Effective mass along ∇x from the ground state's density, in a body-centred cubic lattice with space group Im3̄

In the infinite continuum, H = −∇² + (∇²√ρ)/√ρ has ground state √ρ, where

ρ = 1 − 0.04 C₁ + 0.15 C₂
C₁ = cos(x + y) + cos(x − y) + cyclic
C₂ = cos(3x + y) + cos(3x − y) + cyclic

For small k along ∇x the lowest band is φ|k|². Bound φ = m/m*, which is also a mean-field condensate's superfluid fraction at this density. “+ cyclic” adds the two images, under x → y → z → x, of all the terms before it in its sum.

Bounds are rounded outwards (lower ones down, upper ones up). Percentages come from the printed numbers.

For periodic u, the state √ρ exp(iκ(x + u)) has energy κ²J, where J = ⟨ρ|∇(x + u)|²⟩ is a mean over the cell. The best u is exact to order κ², so φ = min J. Subdividing the cell proves 0.31 ≤ ρ ≤ 1.67, so φ ≥ 0.31. By Cauchy–Schwarz, any conserved current also gives a lower bound. A uniform one gives φ ≥ 1/⟨1/ρ⟩ ≥ 0.91, and straight streamlines (Leggett) the mean of each line's harmonic mean, φ ≥ 0.94. At fixed x, ρ averages to 1, so no u(x) improves on φ ≤ 1.

Any u has a residual r = ∇·ρ∇(x + u), and correcting it would lower J by exactly ⟨r (−∇·ρ∇)⁻¹ r⟩. Replacing ρ there by its extremes puts the minimum between J − R/0.31 and J − R/1.67, where R = ⟨r (−∇²)⁻¹ r⟩. These 27 waves are needed, with −∇²f = tf:

wave | t | mean square
f₁ = sin x cos y | 2 | 1/4
f₂ = sin x cos z | 2 | 1/4
f₃ = sin 3x cos y | 10 | 1/4
f₄ = sin x cos 3z | 10 | 1/4
f₅ = sin 2x | 4 | 1/2
f₆ = sin 2x cos y cos z | 6 | 1/8
f₇ = sin x cos 2y cos z | 6 | 1/8
f₈ = sin x cos y cos 2z | 6 | 1/8
f₉ = sin 2x cos 2y | 8 | 1/4
f₁₀ = sin 2x cos 2z | 8 | 1/4
f₁₁ = sin 3x cos z | 10 | 1/4
f₁₂ = sin x cos 3y | 10 | 1/4
f₁₃ = sin 3x cos 2y cos z | 14 | 1/8
f₁₄ = sin 2x cos y cos 3z | 14 | 1/8
f₁₅ = sin x cos 3y cos 2z | 14 | 1/8
f₁₆ = sin 4x | 16 | 1/2
f₁₇ = sin 4x cos y cos z | 18 | 1/8
f₁₈ = sin x cos 4y cos z | 18 | 1/8
f₁₉ = sin x cos y cos 4z | 18 | 1/8
f₂₀ = sin 4x cos 2y | 20 | 1/4
f₂₁ = sin 2x cos 4z | 20 | 1/4
f₂₂ = sin 4x cos y cos 3z | 26 | 1/8
f₂₃ = sin 3x cos 4y cos z | 26 | 1/8
f₂₄ = sin x cos 3y cos 4z | 26 | 1/8
f₂₅ = sin 6x | 36 | 1/2
f₂₆ = sin 6x cos 2y | 40 | 1/4
f₂₇ = sin 2x cos 6z | 40 | 1/4

∇x·∇C₁ = −2 f₁ − 2 f₂ and ∇x·∇C₂ = −6 f₃ − 2 f₄. So u = 0 has r = 0.08 f₁ + 0.08 f₂ − 0.9 f₃ − 0.3 f₄ and R = 0.08²×(1/4)/2 + 0.08²×(1/4)/2 + 0.9²×(1/4)/10 + 0.3²×(1/4)/10 ≈ 0.02410, giving 0.922 ≤ φ ≤ 0.986, which gains nothing from below. Next vary u in f₁, f₂, f₃ and f₄.

−∇·(C₁∇f₁) = f₂ + f₅ + 3 f₆ + 3 f₇ + 2 f₉
−∇·(C₂∇f₁) = f₅ − f₇ + 3 f₁₄ + 2 f₁₆ + 5 f₁₈ + 3 f₂₀
−∇·(C₁∇f₂) = f₁ + f₅ + 3 f₆ + 3 f₈ + 2 f₁₀
−∇·(C₂∇f₂) = f₆ + f₁₂ + 3 f₁₅ + 5 f₁₇ + 3 f₂₁
−∇·(C₁∇f₃) = 3 f₅ + 7 f₆ + 4 f₉ + 9 f₁₁ + 11 f₁₃ + 6 f₁₆ + 13 f₁₇ + 7 f₂₀
−∇·(C₂∇f₃) = 7 f₁₃ + 7 f₁₄ + 13 f₂₂ + 13 f₂₃ + 9 f₂₅ + 10 f₂₆
−∇·(C₁∇f₄) = 7 f₈ + 4 f₁₀ + 11 f₁₄ + 13 f₁₉ + 7 f₂₁
−∇·(C₂∇f₄) = f₅ − 7 f₁₄ + 7 f₁₅ + 13 f₂₂ + 13 f₂₄ + 10 f₂₇

With coefficients c₁, c₂, c₃ and c₄, J = 1 − 0.04 c₁ − 0.04 c₂ + 0.45 c₃ + 0.15 c₄ + 0.5 c₁² − 0.02 c₁c₂ + 0.5 c₂² + 2.5 c₃² + 2.5 c₄². Near its minimum, u = 0.041 f₁ + 0.041 f₂ − 0.09 f₃ − 0.03 f₄ has J ≈ 0.97587 and
r = −0.00036 f₁ − 0.00036 f₂ − 0.00917 f₅ − 0.02151 f₆ + 0.01107 f₇ − 0.00348 f₈ − 0.01112 f₉ − 0.00152 f₁₀ − 0.0324 f₁₁ − 0.00615 f₁₂ + 0.0549 f₁₃ + 0.03135 f₁₄ + 0.01305 f₁₅ − 0.0339 f₁₆ − 0.07755 f₁₇ − 0.03075 f₁₈ − 0.0156 f₁₉ − 0.04365 f₂₀ − 0.02685 f₂₁ + 0.234 f₂₂ + 0.1755 f₂₃ + 0.0585 f₂₄ + 0.1215 f₂₅ + 0.135 f₂₆ + 0.045 f₂₇.
Then R ≈ 0.000969 (its largest parts being 27% from f₂₂, 21% from f₂₅ and 15% from f₂₃), so 0.9727 ≤ φ ≤ 0.9753. The best u has the symmetry of ∇x·∇ρ, and all such waves up to a cutoff give:

symmetrized waves in u | J ≤ | φ ≥ | φ ≤ | width/(1 − φ) | time
12 with t ≤ 10 | 0.9759 | 0.9728 | 0.9753 | 9.9% | 2 ms
29 with t ≤ 20 | 0.9757 | 0.9731 | 0.9752 | 8.3% | 1 ms
64 with t ≤ 36 | 0.97498 | 0.97440 | 0.97488 | 1.9% | 2 ms
143 with t ≤ 62 | 0.974791 | 0.974753 | 0.974784 | 0.12% | 4 ms
332 with t ≤ 110 | 0.9747775 | 0.9747751 | 0.9747771 | 0.0079% | 11 ms
471 with t ≤ 142 | 0.97477695 | 0.97477600 | 0.97477678 | 0.0031% | 22 ms

So 1.02587589 ≤ m*/m ≤ 1.02587672. Second order in ρ − 1 gives 1 − 0.02410, which is provably too high, by about 4.5% of 1 − φ.

Changing the modulation gives:

ρ | second order | certified φ
1 − 0.02 C₁ + 0.075 C₂ | 0.9940 | [0.9939, 0.9940]
1 + 0.15 C₂ | 0.9775 | [0.9764, 0.9765]
1 − 0.04 C₁ | 0.9984 | [0.9983, 0.9984]